Raising a 2-RDM bound without knowing the answer: 6 electrons in 5 orbitals of aminocarbene with the three bonds at N each 8° out of plane

Aminocarbene (CH₃N, SMILES [CH]N), with the three bonds at N each 8° out of plane. Bond lengths in Å: C–N 1.30; N–H4 1.03. We keep 6 electrons in 5 localized RHF/def2-SVP orbitals, and freeze the other 10. Filled in the mean field: 1 = σ(N–H4), 2 = π(C–N), 3 = sp(C). Empty: 4 = π*(C–N), 5 = σ*(N–H4).

H = Σ h_pq E_pq + ½ Σ (pq|rs)(E_pq E_rs − δ_qr E_ps), where E_pq = a_p†a_q + b_p†b_q, and a and b annihilate up and down electrons. Our bounds are for this finite model, defined by these rounded integrals, with h_pq = h_qp, (pq|rs) = (qp|rs) = (rs|pq) and all others zero. Repulsion integrals under 4 were replaced by their mean field. All energies are in millihartree.
h11 = −3097, h22 = −2719, h33 = −2181, h44 = −2183, h55 = −2039, h12 = −37, h13 = 92, h14 = −19, h15 = −359, h23 = 11, h24 = 166, h25 = −20, h34 = 16, h35 = 30, h45 = 13
(11|11) = 770, (11|22) = 509, (11|33) = 253, (11|44) = 354, (11|55) = 676, (22|22) = 578, (22|33) = 334, (22|44) = 441, (22|55) = 472, (33|33) = 623, (33|44) = 502, (33|55) = 249, (44|44) = 559, (44|55) = 336, (55|55) = 659
(12|12) = 37, (14|14) = 14, (15|15) = 166, (23|23) = 10, (24|24) = 100, (25|25) = 20, (34|34) = 60, (35|35) = 9, (45|45) = 8
(11|12) = 14, (11|14) = 22, (11|15) = 58, (11|24) = −117, (11|25) = 10, (11|34) = −4, (11|35) = −35, (22|12) = 11, (22|13) = −13, (22|15) = 122, (22|24) = −96, (22|25) = 7, (22|34) = −4, (22|35) = −9, (33|12) = −9, (33|13) = −8, (33|14) = −7, (33|15) = 39, (33|24) = 83, (33|25) = −4, (33|35) = 45, (44|12) = −8, (44|13) = −11, (44|14) = −4, (44|15) = 72, (44|24) = 51, (44|35) = 22, (55|12) = 12, (55|13) = 4, (55|14) = 17, (55|15) = 19, (55|24) = −104, (55|25) = 8, (55|35) = −35
(12|14) = −19, (12|24) = −11, (12|25) = 22, (12|45) = −14, (13|15) = −14, (14|24) = −5, (14|25) = −12, (14|34) = −4, (14|45) = 9, (15|24) = −45, (15|25) = 4, (15|35) = 7, (15|45) = 6, (23|34) = 22, (24|25) = −6, (24|35) = 17, (25|45) = −11

We want a good lower bound on the energy E of the lowest singlet, and will compare with a trial state only at the end. The variational 2-RDM (two-electron reduced density matrix) lower bound, or bootstrap, is a semidefinite program. Its unknowns are the one- and two-body moments (expectation values), and it minimizes ⟨H⟩ under conditions that the true state meets. The moments that it finds, the minimizer, need not be those of any state. They can be taken real, and averaged over spin rotations. We start with the sum rules ⟨N⟩ = 6, ⟨E_pq N⟩ = 6⟨E_pq⟩ and ⟨S²⟩ = 0, and with ⟨O†O⟩ ≥ 0 for every O that removes two electrons (the P condition), adds two (Q) or moves one (G). At each step we try further conditions, going on to larger ones, up to a limit, if none gains much. We shortlist them by their results, and from that list keep the cheapest that gains at least three quarters as much as the best.

For orbital 1, say, α1 = a1†a1, β1 = b1†b1, α1′ = 1 − α1, n1 = E11, m1 = 2 − n1, S1 is its spin, and z1, s1 and d1 project on zero, single and double occupation. Numbers are computed in floating point unless they are called proved. Proved bounds are rounded outwards. Unproved energies and gains can be off by 1 in their last digit, as we round them so that they add up. Working uses the printed numbers, an expectation value given without working uses the unrounded moments, and a 0 may be a small number rounded.

Step 1. P, Q and G give −9771.341. We show a few of the moments, rounded, in units of 10⁻⁴.
moment | meaning | minimizer
n4 | electrons in π*(C–N) | 526
m2 | holes in π(C–N) | 288
m3 | holes in sp(C) | 275
m3n4 | holes in sp(C) times electrons in π*(C–N) | 524
m2n4 | holes in π(C–N) times electrons in π*(C–N) | 510
m1n5 | holes in σ(N–H4) times electrons in σ*(N–H4) | 367
S2·S4 | spin correlation of π(C–N) and π*(C–N) | −49
S4·S5 | spin correlation of π*(C–N) and σ*(N–H4) | −44
S2·S5 | spin correlation of π(C–N) and σ*(N–H4) | 30
E42² | a pair from π(C–N) to π*(C–N) | −2004
E43² | a pair from sp(C) to π*(C–N) | −1990
E51² | a pair from σ(N–H4) to σ*(N–H4) | −1788

Erdahl's T1 condition is ⟨O†O + OO†⟩ ≥ 0 for any sum O of products of three annihilators. The three-body terms cancel. T2 is like T1, but for products of a creator followed by two annihilators. The negative eigenvalues of the whole T1 matrix, over spin orbitals, add up to −332 in those units, with most weight on products of the orbitals 125 (25%), 344 (17%), 244 (11%) and 144 (9%). Those of T2 add up to −2761, led by 4†15 (6%), 4†25 (6%), 2†34 (5%) and 4†35 (4%).

To find the numbered tests, we scan thousands of simple inequalities at the minimizer, and pick a few that it breaks, favouring short ones with a large estimated gain.

(1) An odd number of electrons in σ(N–H4), π*(C–N) and σ*(N–H4) leaves a net spin. With Y = m1 + n4 − n5 − 1 and T = S1 + S4 + S5, Y + 2Tz is odd, so its square is at least 1, and averaging over rotations gives 3Y² + 4T² ≥ 3.
⟨Y²⟩ = ⟨1 − m1 − n4 + 3 n5 + 2 z1 + 2 d4 + 2 d5 + 2 m1n4 − 2 m1n5 − 2 n4n5⟩ = 10000 − 191 − 526 + 3(229) + 2(83) + 2(205) + 2(90) + 2(204) − 2(367) − 2(301) = 9798
⟨T²⟩ = ⟨¾ s1 + ¾ s4 + ¾ s5 + 2 S1·S4 + 2 S1·S5 + 2 S4·S5⟩ = ¾(25) + ¾(115) + ¾(49) + 2(11) + 2(−11) + 2(−44) ≈ 54
⟨3Y² + 4T² − 3⟩ = 3(9798) + 4(54) − 30000 = −390, which is impossible.

(2) The spin of π(C–N) can couple to σ*(N–H4) only while that holds one electron, and S2·S5 is −¾ in a singlet and ¼ in a triplet. So S2·S5 ≤ ¼ s5.
⟨¼ s5 − S2·S5⟩ = ¼(49) − 30 = −17.75, which is impossible.

Braces limit O to some orbitals. Three sets in braces give the orbitals for each of O's three factors. Doublet or quartet limits O to that spin. We can ask that a few orbitals have a positive reduced density matrix, with only the electron numbers and spins that the other orbitals can complete. Its higher moments are new unknowns, shared with any other condition on those orbitals.
A condition's cost is its number of Lagrange multipliers: one for an equation or inequality, and r(r + 1)/2 for each spin block with r rows, which makes 1000 for P, Q and G. Its least eigenvalue is that of its matrix at the current minimizer, in the moments' units, with a row for each distinct product of operators. Its gain is the rise in the bound when we add it and solve again. A density matrix has a row for each allowed state. Higher moments are chosen to make the least eigenvalue as large as possible, even where kept conditions share them.
To search for good orbitals for a type of condition, we estimate the gains of many choices, solve with up to three of the most promising, and list the best. Other candidates may just take the orbitals of a numbered test. In all we solve with 13 conditions, and list 8.
condition | cost | least eigenvalue | gain
(1) alone | 1 | – | 0.239
(2) alone | 1 | – | 0.201
quartet T2 on {4,5} | 3 | −5.2 | 0.011
density matrix of {2,5} | 15 | −9.1 | 0.203
quartet T2 on {4,5}†{1,5}{4,5} | 21 | −21 | 0.349
(1) for every choice of orbitals | 30 | – | 0.239
T2 on {4,5}†{1}{4,5} | 46 | −23 | 0.350
T1 on {1}{1,2,5}{2,4,5} | 72 | −33 | 0.496
We keep T1 on {1}{1,2,5}{2,4,5}, and the bound rises to −9770.845.

Step 2. From here on we mostly pick moments that have changed a lot, or that a test below depends on.
moment | meaning | last minimizer | minimizer
m2 | holes in π(C–N) | 288 | 278
m3 | holes in sp(C) | 275 | 245
S1·S4 | spin correlation of σ(N–H4) and π*(C–N) | 11 | 13
S2·S3 | spin correlation of π(C–N) and sp(C) | −24 | −1
E53 | an electron from sp(C) to σ*(N–H4) | −296 | −319

The negative eigenvalues of T1 add up to −201, led by 244 (13%), 125 (13%), 344 (12%) and 155 (10%). Those of T2 add up to −1739, led by 4†15 (5%), 3†24 (4%), 2†34 (4%) and 4†35 (4%).

(3) This tests the amplitude for moving a pair from sp(C) to π*(C–N) with the T1 operators u = a2a4b4, v = b1a4a5 and w = a2a3b3, writing (u,v) for ⟨u†v + vu†⟩.
(u,u) = ⟨α2α4β4 + α2′α4′β4′⟩ = ⟨½ m2 + d4 − ½ m2n4⟩ = ½(278) + 205 − ½(496) = 96
(v,v) = ⟨β1α4α5 + β1′α4′α5′⟩ = ⟨½ m1 − ¼ m1n4 − ¼ m1n5 + ¼ n4n5 − ⅓ S1·S4 − ⅓ S1·S5 + ⅓ S4·S5⟩ = ½(187) − ¼(161) − ¼(357) + ¼(226) − ⅓(13) − ⅓(−11) + ⅓(−21) ≈ 12.8
(w,w) = ⟨α2α3β3 + α2′α3′β3′⟩ = ⟨1 − ½ m2 − m3 + z3 + ½ m2m3⟩ = 10000 − ½(278) − 245 + 104 + ½(58) = 9749
(u,v) = ⟨−a5†b1†b4a2⟩ = ⟨−⅙ E12E54 − ⅓ E52E14⟩ = −⅙(22) − ⅓(24) ≈ −11.7
(u,w) = ⟨a4†b4†b3a3⟩ = ⟨½ E43²⟩ = ½(−2000) = −1000
(v,w) = 0
For O = 10u + 5v + w, (O,O) = 100(96) + 25(12.8) + 9749 + 100(−11.7) + 20(−1000) + 10(0) = −1501, which is impossible.

(4) An orbital that is empty or doubly occupied acts as a spin ½ (Anderson's pseudospin), which adding a pair flips. W = ¼[(n2 − 1)(n3 − 1) + (E23² + E32²)] is a product of the pseudospins of π(C–N) and sp(C). It is ¼ or −¾ if neither is singly occupied, and otherwise 0. So W ≤ ¼(1 − s2).
⟨¼(1 − s2) − W⟩ = ⟨¼ m3 + ½ z2 − ¼ m2m3 − ½ E32²⟩ = ¼(245) + ½(107) − ¼(58) − ½(205) = −2.25, which is impossible.

(5) The spin of π*(C–N) can couple to σ(N–H4) only while that holds one electron. So S1·S4 ≤ ¼ s1.
⟨¼ s1 − S1·S4⟩ = ¼(24) − 13 = −7, which is impossible.

We solve with 13 conditions, and list 10.
condition | cost | least eigenvalue | gain
(4) alone | 1 | – | 0.008
(5) alone | 1 | – | 0.009
(3) with any coefficients | 6 | −12 | 0.140
density matrix of {2,3} | 15 | −1.2 | 0.009
density matrix of {1,4} | 15 | −3.7 | 0.012
T2 on {1,2,4}†{1}{5} | 27 | −5.3 | 0.011
T1 on {1,3,5} | 37 | −5.4 | 0.041
T2 on {4,5}†{1}{4,5} | 46 | −8.5 | 0.015
quartet T1 | 55 | 0 | 0.000
quartet T2 on {1,2}†{4,5}{1,2,3,5} | 105 | −8.7 | 0.275
The last addition has cut the gain of T2 on {4,5}†{1}{4,5} from 0.350 to 0.015. We keep quartet T2 on {1,2}†{4,5}{1,2,3,5}, and the bound rises to −9770.570.

Step 3.
moment | meaning | last minimizer | minimizer
z1 | σ(N–H4) empty | 82 | 79
m1m3 | holes in σ(N–H4) times holes in sp(C) | 110 | 148
S3·S5 | spin correlation of sp(C) and σ*(N–H4) | −17 | −7
E52² | a pair from π(C–N) to σ*(N–H4) | −268 | −296
E53² | a pair from sp(C) to σ*(N–H4) | −107 | −156

The negative eigenvalues of T1 add up to −254, led by 244 (12%), 144 (10%), 135 (10%) and 344 (9%). Those of T2 add up to −2069, led by 4†35 (7%), 4†15 (5%), 3†24 (4%) and 3†14 (4%).

(6) X = n5 − m1, the electrons in σ(N–H4) and σ*(N–H4) less 2, takes integer values, so X² ≥ X.
⟨X⟩ = ⟨n5 − m1⟩ = 225 − 187 = 38
⟨X²⟩ = ⟨m1 + n5 + 2 z1 + 2 d5 − 2 m1n5⟩ = 187 + 225 + 2(79) + 2(88) − 2(357) = 32
⟨½X(X − 1)⟩ = ½(32) − ½(38) = −3, which is impossible.

T2′ extends T2 by letting each of its two squares add its own single annihilators, on any of the same orbitals, to O.
We solve with 16 conditions, and list 8.
condition | cost | least eigenvalue | gain
(3) with any coefficients | 6 | −14 | 0.110
(6) for every choice of orbitals | 10 | – | 0.018
density matrix of {1,5} | 15 | −0.35 | 0.018
quartet T1 | 55 | 0 | 0.000
T2′ on {2,3} | 81 | −6.1 | 0.020
T2 on {1,2,3,4}†{1}{2,5} | 172 | −16 | 0.286
quartet T2 on {2,3,4,5}†{1,4,5}{2,4,5} | 300 | −19 | 0.711
quartet T2 on {1,2,4,5} | 300 | −16 | 0.362
We keep quartet T2 on {2,3,4,5}†{1,4,5}{2,4,5}, and the bound rises to −9769.859.

Step 4.
moment | meaning | last minimizer | minimizer
m1m3 | holes in σ(N–H4) times holes in sp(C) | 148 | 74
m3n4 | holes in sp(C) times electrons in π*(C–N) | 460 | 469
m3n5 | holes in sp(C) times electrons in σ*(N–H4) | 202 | 116
E21² | a pair from σ(N–H4) to π(C–N) | 47 | 36
E42m3 | an electron from π(C–N) to π*(C–N), times holes in sp(C) | 11 | 14

The negative eigenvalues of T1 add up to −81, led by 344 (24%), 244 (14%), 125 (13%) and 345 (10%). Those of T2 add up to −764, led by 2†34 (10%), 3†24 (5%), 3†25 (4%) and 1†15 (4%).

(7) This tests the amplitude for moving a pair from π(C–N) to π*(C–N) with the T1 operators u = a3a4b4, v = b2a3a4, w = a2a3b4 and x = a2b2a3.
(u,u) = ⟨α3α4β4 + α3′α4′β4′⟩ = ⟨½ m3 + d4 − ½ m3n4⟩ = 95
(v,v) = ⟨β2α3α4 + β2′α3′α4′⟩ = ⟨½ n4 + ¼ m2m3 − ¼ m2n4 − ¼ m3n4 − ⅓ S2·S3 − ⅓ S2·S4 + ⅓ S3·S4⟩ = 30
(w,w) = ⟨α2α3β4 + α2′α3′β4′⟩ = ⟨½ n4 + ¼ m2m3 − ¼ m2n4 − ¼ m3n4 + ⅓ S2·S3 − ⅓ S2·S4 − ⅓ S3·S4⟩ = 30
(x,x) = ⟨α2β2α3 + α2′β2′α3′⟩ = ⟨1 − m2 − ½ m3 + z2 + ½ m2m3⟩ = 9741
(u,v) = ⟨−b4†b2α3′ + b4†b2α4⟩ = ⟨½ E42n4 − ⅓ E42m3 + ⅙ E43E32⟩ = −42
(u,w) = ⟨a4†a2α3′ − a4†a2β4⟩ = ⟨−½ E42n4 + ⅙ E42m3 + ⅙ E43E32⟩ = 40
(u,x) = ⟨a4†b4†b2a2⟩ = ⟨½ E42²⟩ = −978
(v,w) = ⟨−a2†b4†b2a4⟩ = ⟨⅔ S2·S4⟩ = −27
(v,x) = ⟨a4†a2 − a4†a2β2′ − a4†a2α3′⟩ = ⟨½ E42 − ½ E42m2 − ⅙ E42m3 − ⅙ E43E32⟩ = 312
(w,x) = ⟨−b4†b2 + b4†b2α2′ + b4†b2α3′⟩ = ⟨−½ E42 + ½ E42m2 + ⅓ E42m3 − ⅙ E43E32⟩ = −311
For O = 12u + 4v − 2w + x, (O,O) = 144(95) + 16(30) + 4(30) + 9741 + 96(−42) − 48(40) + 24(−978) − 16(−27) + 8(312) − 4(−311) = −1231, which is impossible.

We solve with 20 conditions, and list 11.
condition | cost | least eigenvalue | gain
quartet T2 on {2,3,4} | 45 | −7.9 | 0.065
quartet T1 | 55 | 0 | 0.000
(7) for every choice of orbitals | 60 | – | 0.046
T2′ on {1,4} | 81 | −0.37 | 0.000
T1 on {1,3}{1,5}{2,4} | 126 | −4.8 | 0.034
density matrices of {1,2,4}, {1,3,4}, {2,3,4} and {2,3,5} | 364 | −1.5 | 0.184
T2 on {2,4}†{2,4}{1,3,5} | 378 | −10 | 0.103
all of T1 | 875 | −13 | 0.338
T2 on {1,2,4,5}†{3,4}{1,2,3} | 1200 | −11 | 0.180
quartet T2 | 1275 | −15 | 0.565
T2 on {1,2,3,4,5}†{2,3,4}{2,3,4,5} | 3315 | −17 | 0.261
We keep quartet T2, and the bound rises to −9769.294.

Step 5.
moment | meaning | last minimizer | minimizer
m1n4 | holes in σ(N–H4) times electrons in π*(C–N) | 117 | 47
m3n5 | holes in sp(C) times electrons in σ*(N–H4) | 116 | 39
n4n5 | electrons in π*(C–N) times electrons in σ*(N–H4) | 175 | 61
E43² | a pair from sp(C) to π*(C–N) | −1977 | −1983
E53² | a pair from sp(C) to σ*(N–H4) | −15 | −106

The negative eigenvalues of T1 add up to −5, led by 155 (25%), 344 (11%), 245 (11%) and 244 (10%). Those of T2 add up to −44, led by 2†24 (11%), 3†24 (7%), 4†24 (6%) and 2†34 (5%).

We solve with 7 conditions, and list 5.
condition | cost | least eigenvalue | gain
quartet T1 | 55 | 0 | 0.000
density matrix of {1,2,4,5} | 475 | −0.13 | 0.113
all of T1 | 875 | −1.0 | 0.033
T2 on {1,2,3,4,5}†{2,3,4,5}{2,3,4,5} | 3705 | −1.2 | 0.018
T2′ on {1,2,4,5}†{1,2,4,5}{1,2,3,4,5} | 6491 | −3.0 | 0.131
We keep the density matrix of {1,2,4,5}, and the bound rises to −9769.181.

We stop here, as the conditions' gains have become small next to their total so far.

How much is still missing? The bound has risen by 2.160, while the sum of T2's negative eigenvalues, in units of 10⁻⁴, has gone from −2761 to −23. But that sum can't see what T2 itself misses, so a small one doesn't mean a small gap. To know, we need an upper bound.
A configuration lists the number of electrons in each orbital. The upper bound comes from a trial state, here the lowest singlet eigenvector, at −9769.092. Its main configurations, with their weights rounded down, are 22200 96.7%, 22020 0.98%, 20220 0.94%, 02202 0.73%, 11211 0.21%, 21210 0.18%. So the gap was 2.249 and is now 0.089, with 96% of it closed.

These five additions cost 2227. Leaving out each addition in turn would lose 0.000, 0.000, 0.000, 0.127 and 0.113. So quartet T2 on {2,3,4,5}†{1,4,5}{2,4,5}, for one, could now be dropped. For comparison, P, Q and G would leave 0.592 with all of T1 at a cost of 875, or 0.015 with all of T2′ at a cost of 10455.

For the conditions that we kept, the Lagrange multipliers write H as a constant plus terms with nonnegative expectation values (a sum-of-squares certificate, too long to print). Rounding them and the trial state, checking in exact arithmetic and rounding the result outwards proves −9769.182 ≤ E ≤ −9769.092.
Evaluating the certificate in the trial state shows where the remaining gap is, rounded so as to add up: 0.010 in P, 0.015 in Q, 0.028 in G, 0.023 in quartet T2 and 0.013 in the density matrix of {1,2,4,5}. The other conditions have under 0.001 each.